Casimir inequalities for the spin-1 Heisenberg three-leg ladder

Each cell n ∈ ℤ has spins aₙ, bₙ and cₙ of length 1 (ħ = 1), and

H = Σₙ [aₙ·aₙ₊₁ + bₙ·bₙ₊₁ + cₙ·cₙ₊₁ + 2 (aₙ·bₙ + bₙ·cₙ)].

Bound the ground-state energy per cell, e, in exact rationals by adding angular momenta.

Bounds and percentage ranges are rounded outwards (lower ends down, upper ends up). The gap and percentages come from the printed bounds.

Averaged over n, let x = ⟨aₙ·aₙ₊₁ + cₙ·cₙ₊₁⟩/2, y = ⟨bₙ·bₙ₊₁⟩ and z = ⟨aₙ·bₙ + bₙ·cₙ⟩/2, so that e = 2x + y + 4z. A block here is two groups of spins, with one coupling inside each and one between them. The pairs in a group of total length A add up to [A(A + 1) − Σs(s + 1)]/2, and groups of lengths A ≥ B have a scalar product in [−B(A + 1), AB]. A block's lowest level, averaged over its images under the lattice's symmetries, is a linear inequality on the means, and a linear program combines these.

Single bonds give x ≥ −2, y ≥ −2 and z ≥ −2, so e ≥ −4 − 2 − 8 = −14.

Blocks of three spins:
- a₂·(a₁ + a₃) ≥ −1×(2 + 1), so x ≥ −3/2 (the last optimum had −2).
- b₂·(b₁ + b₃) ≥ −1×(2 + 1), so y ≥ −3/2 (was −2).
- b₁·(a₁ + c₁) ≥ −1×(2 + 1), so z ≥ −3/2 (was −2).
Then e = 2x + y + 4z ≥ −3 − 3/2 − 6 = −21/2 = −10.5. An optimal point is x = −3/2, y = −3/2, z = −3/2.

Blocks of four spins:
- a₂·(a₁ + b₂ + a₃) ≥ −1×(3 + 1), so 2x + z ≥ −4 (was −9/2).
- b₁·(a₁ + c₁ + b₂) ≥ −1×(3 + 1), so y + 2z ≥ −4 (was −9/2).
Then e = (2x + z) + (y + 2z) + z ≥ −4 − 4 − 3/2 = −19/2 = −9.5. An optimal point is x = −5/4, y = −1, z = −3/2. Such blocks of five or six gain nothing in x, y and z alone.

All two-group blocks of up to six among seven consecutive spins (ordered a₁, b₁, c₁, a₂, …), with 10 unknowns, stay at −19/2.

From above, take products of blocks in which two groups at full length are coupled to their least total spin. The projection theorem gives the moments, and a bond between blocks has their product. Periods of 1, 2 and 3 cells were searched.
- Single spins, repeated every two cells: point a₁, c₁, b₂ up and b₁, a₂, c₂ down. Then x = −1, y = −1 and z = −1, so e ≤ −7.
- Pairs: nothing lower was found.
- Up to five spins, repeated every two cells: couple a₁ + c₁ (spin 2) with b₁ to total spin 1, pointing up, so that, for example, ⟨a₁·b₁⟩ = −3/2, ⟨aᶻ₁⟩ = 3/4 and ⟨bᶻ₁⟩ = −1/2; likewise a₂ + c₂ with b₂, pointing down. Then x = −9/16, y = −1/4 and z = −3/2, so e ≤ −59/8 = −7.375.

Numerically, weighted clusters of 8 spins certify e ≥ −9.155 (0.1 s for the best cluster tried), and a matrix-product state of bond dimension 32 certifies e ≤ −8.663 (2 s). The gap between the rational bounds −19/2 and −59/8 is 2.13, about 25% of |e| ≈ 8.663. By the numerical bounds, the rational lower bound's own error is 16 to 40% of that gap.

The matrix-product state has x = −1.132, y = −0.930 and z = −1.367 (uncertified). Its excess over −19/2, which includes its own error, is the sum of each inequality's slack times its multiplier:

inequality | slack | multiplier | product
2x + z ≥ −4 | 0.369 | 1 | 0.369
y + 2z ≥ −4 | 0.336 | 1 | 0.336
z ≥ −3/2 | 0.133 | 1 | 0.133

These products, from the rounded means, add up to 0.838.

With coupling J on the z bonds, e = 2x + y + 2Jz. Other blocks then matter too:
- b₂·(b₁ + a₂ + c₂ + b₃) ≥ −1×(4 + 1), so y + z ≥ −5/2.
- b₂·(b₁ + a₂ + b₃) ≥ −1×(3 + 1), so 2y + z ≥ −4.

J | optimal x, y, z | e ≥
0 to 1 | −3/2, −3/2, −1 | −9/2 − 2J
1 to 4 | −5/4, −1, −3/2 | −7/2 − 3J